Building a superpotential for a power plus a logarithm in two dimensions, one function at a time

In the continuum in two dimensions, H = −∇² + V(r) (ħ = 1, mass ½), with V(r) = r² − ln r. Bound the lowest level E with m = 0 and with |m| = 2 by factorizing H. Errors are relative to the kinetic energy.

Bounds are rounded outwards (lower ones down, upper ones up). Errors come from the printed numbers, unless stated otherwise.

For m = 0 and any φ(r), let A = d/dr − 1/(2r) + φ. On reduced radial functions H = A†A + L, where L = V + φ′ + φ/r − φ², so E ≥ inf L (Barta), as A†A ≥ 0. If the solution of Au = 0 has a finite norm and energy, it gives the upper bound ⟨L⟩. Maximizing inf L is a convex problem. Of 33 candidate terms, each step adds the one that does best and can be rounded and proved in interval arithmetic, with near ties going to the shorter formula. A few of the others, picked by rank, are compared with it, using unrounded and uncertified optima. The tables give each step's bounds, L at a few radii, and the time to round and prove the lower bound. Errors are measured from the middle of the node count's interval.

1. Alone, r leaves an error of 35%. Using r/√(25 + r²) instead would make it 1.1 times as large, and using r/(25 + r²) instead would make it 1.3 times as large. With φ = 0.8r, L = 1.6 + 0.36r² − ln r ≥ 1.935, tightest at r ≈ 1.2. Here u = √r exp(−0.4r²).
2. Adding r e^(−2r) removes 84% of the error. That gain would be 93% as large with r/√(0.04 + r²), under 1% with e^(−2r) and under 1% with a constant. With φ = 0.84r − 1.03r e^(−2r), L = 1.68 + 0.2944r² − ln r − 2.06e^(−2r) + 2.06r e^(−2r) + 1.7304r²e^(−2r) − 1.0609r²e^(−4r) ≥ 2.168, tightest at r ≈ 1.3. Here u = √r exp(−0.42r² − 0.2575e^(−2r) − 0.515r e^(−2r)).
3. Adding r e^(−0.25r²) removes 62% of the error. That gain would be 89% as large with r/(4 + r²), under 1% with √(2 + r) and under 1% with a constant. With φ = 0.93r − 0.85r e^(−2r) − 0.132r e^(−0.25r²), L = 1.86 + 0.1351r² − ln r − 0.264e^(−0.25r²) + 0.31152r²e^(−0.25r²) − 1.7e^(−2r) + 1.7r e^(−2r) + 1.581r²e^(−2r) − 0.017424r²e^(−0.5r²) − 0.2244r²e^(−r(2 + 0.25r)) − 0.7225r²e^(−4r) ≥ 2.195, tightest at r ≈ 0.57 and 1.5.
4. Adding r/(0.04 + r²) removes 82% of the error. That gain would be 97% as large with r/√(0.25 + r²). With φ = 0.935r − 19r e^(−2r)/24 − 0.1395r e^(−0.25r²) − 0.0149r/(0.04 + r²), φ′ = 0.935 + 19(2r − 1)e^(−2r)/24 + 0.06975(r² − 2)e^(−0.25r²) + 0.3725(1 + 5r)(5r − 1)/(1 + 25r²)² and L ≥ 2.2086, tightest at r ≈ 0.55, 1.2 and 2.2.

A validated node count gives 2.21151061 < E < 2.21151062, with a kinetic energy near 0.789.
step | lower | error | upper | error | L(0.09) | L(0.49) | L(0.97) | L(1.6) | L(2) | time
1 | 1.935 | 35% | 2.228 | 2.1% | 4.011 | 2.400 | 1.969 | 2.052 | 2.347 | 4 ms
2 | 2.168 | 5.5% | 2.2129 | 0.18% | 2.530 | 2.190 | 2.192 | 2.190 | 2.328 | 20 ms
3 | 2.195 | 2.1% | 2.21173 | 0.028% | 2.721 | 2.197 | 2.199 | 2.196 | 2.199 | 60 ms
4 | 2.2086 | 0.37% | 2.2115198 | 0.0012% | 2.2892 | 2.2089 | 2.2091 | 2.2098 | 2.2095 | 90 ms

Refitting without one term multiplies the final unrounded error by 150 (r), 37 (r e^(−2r)), 15 (r e^(−0.25r²)) and 5.6 (r/(0.04 + r²)). At step 3 the dual optimum (uncertified), the lowest-energy distribution that these terms can't rule out, puts probabilities 0.573 and 0.427 at r ≈ 0.569 and 1.60. Its ⟨r⟩ ≈ 1.01 and ⟨V⟩ ≈ 1.40 compare with the true 1.02 and 1.42.

For |m| = 2, L = V + φ′ + 5φ/r − φ².

1. Alone, r leaves an error of 3.2%. Using r/√(25 + r²) instead would make it 2.2 times as large, and using r/(25 + r²) instead would make it 3.4 times as large. With φ = 0.92r, L = 5.52 + 0.1536r² − ln r ≥ 5.429, tightest at r ≈ 1.8. Here u = r^(5/2) exp(−0.46r²).
2. Adding r e^(−r) removes 96% of the error. That gain would be 96% as large with r/(1 + r²). With φ = 0.962r − 0.284r e^(−r), L = 5.772 + 0.074556r² − ln r − 1.704e^(−r) + 0.284r e^(−r) + 0.546416r²e^(−r) − 0.080656r²e^(−2r) ≥ 5.5128, tightest at r ≈ 1.2 and 2.1. Here u = r^(5/2) exp(−0.481r² − 0.284e^(−r) − 0.284r e^(−r)).
3. Adding r/√(0.25 + r²) removes 37% of the error. That gain would be 67% as large with r e^(−4r²). With φ = 0.99r − 0.106r e^(−r) − 0.1074r/√(0.25 + r²), L = 5.94 + 0.0199r² − ln r − 0.6444/√(0.25 + r²) + 0.212652r²/√(0.25 + r²) − 0.01153476r²/(0.25 + r²) + 0.1074r²/(0.25 + r²)^(3/2) − 0.636e^(−r) + 0.106r e^(−r) + 0.20988r²e^(−r) − 0.0227688r²e^(−r)/√(0.25 + r²) − 0.011236r²e^(−2r) ≥ 5.514, tightest at r ≈ 2.0.

A validated node count gives 5.51606050 < E < 5.51606051, with a kinetic energy near 2.76.
step | lower | error | upper | error | L(0.6) | L(1.2) | L(1.7) | L(2.3) | L(3) | time
1 | 5.429 | 3.2% | 5.5178 | 0.063% | 6.086 | 5.559 | 5.433 | 5.500 | 5.804 | 4 ms
2 | 5.5128 | 0.12% | 5.516071 | 0.00038% | 5.5672 | 5.5129 | 5.5144 | 5.5137 | 5.5450 | 20 ms
3 | 5.514 | 0.075% | 5.5160638 | 0.00012% | 5.5256 | 5.5155 | 5.5149 | 5.5153 | 5.5356 | 50 ms

At step 3 the dual optimum (uncertified), the lowest-energy distribution that these terms can't rule out, puts probabilities 0.24 and 0.76 at r ≈ 0.918 and 2.01. Its ⟨r⟩ ≈ 1.75 and ⟨V⟩ ≈ 2.76 compare with the true 1.74 and 2.75.

These factorizations alone put the excitation energy between 3.3024 and 3.3075.